The spin of three strongly repelling electrons on a ring of 11 sites

The 11 sites have one orbital each, and the 11 bonds are 1–2–…–11 and 1–11. The Hamiltonian is H = −t Σ hᵢⱼ + U Σ nᵢ↑nᵢ↓, where hᵢⱼ = Σσ (c†ᵢσ cⱼσ + h.c.) hops along a bond. Here t = 1, so energies are in units of t.

This finite Hubbard model holds three electrons, and E(S) is its lowest energy with total spin S. Which spin does the ground state have at large U, and from which U on can that be proved?

Each U that suffices for the proof is rounded up, and any U up to which a trial state wins is rounded down. Ratios come from the printed numbers.

The one-electron levels are −2, −1.6825 (twice), −0.8308 (twice), 0.2846 (twice), 1.3097 (twice) and 1.9190 (twice). The fully polarized state fills the lowest three, for an energy of −5.3650 at any U. Let T be the hopping, P project on states with no doubly occupied site, and Q = 1 − P. At U = ∞ only PTP is left.

S | multiplets in P | in Q | lowest of T | lowest of PTP
1/2 | 330 | 110 | −5.6825 | −5.2681
3/2 | 165 | 0 | −5.3650 | −5.3650

The quartet wins at U = ∞, and since that state feels no repulsion, its energy E* ≈ −5.3650 is an upper bound at every U. For another spin, let γ be the height of PTP above E*, and κ the depth of T below E*, so that Q(H − E*)Q ≥ U − κ. With B = QTP, the Schur complement shows that this spin lies above E* once U > κ + ‖B(PTP − E*)⁻¹B†‖, and more crudely once U > κ + ‖B‖²/γ. For S = 1/2 the crude value is about 0.3175 + 8.24/0.0969. Keeping all of QHQ gives the exact U at which the spin passes E*. Each value is rounded up and verified (0.2 s in all), and covers every larger U.

S | κ | γ | ‖B‖² | U that suffices: crude | with the resolvent | with all of QHQ
1/2 | 0.3175 | 0.0969 | 8.24 | 85.4 | 9.35 | 5.52

So the ground state is a quartet for every U ≥ 5.52. The crude test asks for 15 times that, and the resolvent for 1.69 times. A trial state with S = 1/2 beats E* at U = 5.51 and below. Uncertified values of E(S) − E*, for the spins that depend on U, are:

U | S = 1/2
0.5 | −0.239
1 | −0.181
2 | −0.104
5 | −0.008
10 | 0.040
20 | 0.067

Other electron numbers N < 11 go the same way, where no spin has over 2600 multiplets. Near ties at U = ∞ are left undecided. Each other spin listed has no states in Q, and so stays above E* at every U.

N | E* | other S | κ | γ
2 | −3.8380 (S = 0) | 1 | −0.1555 | 0.1555
4 | −6.457 (S = 0 or 1, within 0.01) | – | – | –